How strongly is ²³Na–⁴⁰Ar bound?

Let ρ = r/(5.1 Å) > 0 be the scaled separation in ²³Na–⁴⁰Ar, and u = 1/ρ. At rotational quantum number J, in cm⁻¹,

H = −B d²/dρ² + BJ(J + 1)u² + V, B = 0.04442, V = −85.7u⁶ + 25.5u⁸ + 29.9u¹⁰.

B belongs to the reduced mass 14.59 daltons. V was fitted to counterpoise-corrected CCSD(T) energies in a diffuse triple-zeta basis from 4.4 to 11.3 Å (rms error 6% of the depth), so its coefficients are not the true long-range constants. The rounded numbers define H, whose continuum starts at 0.

Bound the lowest energy E at J = 0, and find the highest J at which H has a negative eigenvalue. All claims are about this model, not about experiment.

Bounds, including the tabulated min U and any figure marked "at least" or "at most", are rounded outwards (lower ones down, upper ones up). The percentages below come from the printed numbers.

V is lowest at u = 1.0069 (r = 5.065 Å), so E ≥ −30.340. The harmonic quantum there is 12.42. For any W(u), H = B(−d/dρ + W)(d/dρ + W) + U at J = 0, with U = V − 0.04442(W² + u² dW/du), so E ≥ min U. The wall 29.9u¹⁰ keeps U bounded below only if W has degree at most 5, with a top coefficient of at most 26.0 in size. With a constant and one power, the bounds and their slack (the distance to the best upper bound below, −24.49153) are:

W | min U | slack/zero-point energy (5.85)
25 − 25u | −29.3 | 82%
25 − 26u² | −28.1 | 62%
24.6 − 26u³ | −27.0 | 43%
24 − 26u⁴ | −25.9 | 24%
23.6 − 25.7u⁵ | −24.80 | 5.3%

The best of these has U ≈ −24.7402 + 53.8832u⁵ − 79.9920u⁶ + 25.5000u⁸ + 0.5610u¹⁰, with minima −24.740 at u = 0 and −24.791 at u = 1.01. Each row below adds the power for which the search found the highest bound (the time is for its last solution alone):

added | W | min U | slack | time
u | 23.49 + 0.47u − 25.94u⁵ | −24.74 | 4.2% | 200 ms
u⁴ | 18.6461 + 8.8886u − 4.1701u⁴ − 25.5041u⁵ | −24.4939 | 0.041% | 300 ms
u³ | 23.48105 − 1.77918u + 15.48566u³ − 16.621324u⁴ − 22.70622u⁵ | −24.49178 | 0.0043% | 200 ms

From above, ρ^134 exp(−130.8ρ) has ⟨uⁿ⟩ = 261.6ⁿ(268 − n)!/268!. Its kinetic energy is 2.8463 and ⟨V⟩ = −78.4285 + 23.3543 + 27.8292, so E ≤ −24.398. With the same exponential, Ritz's method gives −24.4888 with ρ^133 to ρ^136, −24.49152 with ρ^131 to ρ^140 and −24.49153 with ρ^124 to ρ^153. The dissociation energy of ²³Na–⁴⁰Ar thus lies in [24.49153, 24.49178] cm⁻¹, at least 80.7% of the well's depth. The harmonic level, min V plus half the quantum or −24.13, is too high by at least 0.36.

Rotation unbinds the pair once 0.04442J(J + 1) + U/u² ≥ 0 everywhere. With W = 0, V/u² ≥ −31.260, which rules out J ≥ 27. With W = 20u − 25.9u⁵,

U/u² ≈ −18.6564 − 33.9285u⁴ + 25.5000u⁶ + 0.1026u⁸ ≥ −27.4919,

and 0.04442·25·26 = 28.873 rules out J ≥ 25. At J = 24, 60 powers of ρ give an energy of at most −0.202. So the last bound rotational level of ²³Na–⁴⁰Ar has J = 24.

Gaps and ratios use the printed bounds unless stated. Intermediate decimals and uncertified values are each rounded from full precision. The final lower bound is that of the W with 5 adjustable terms.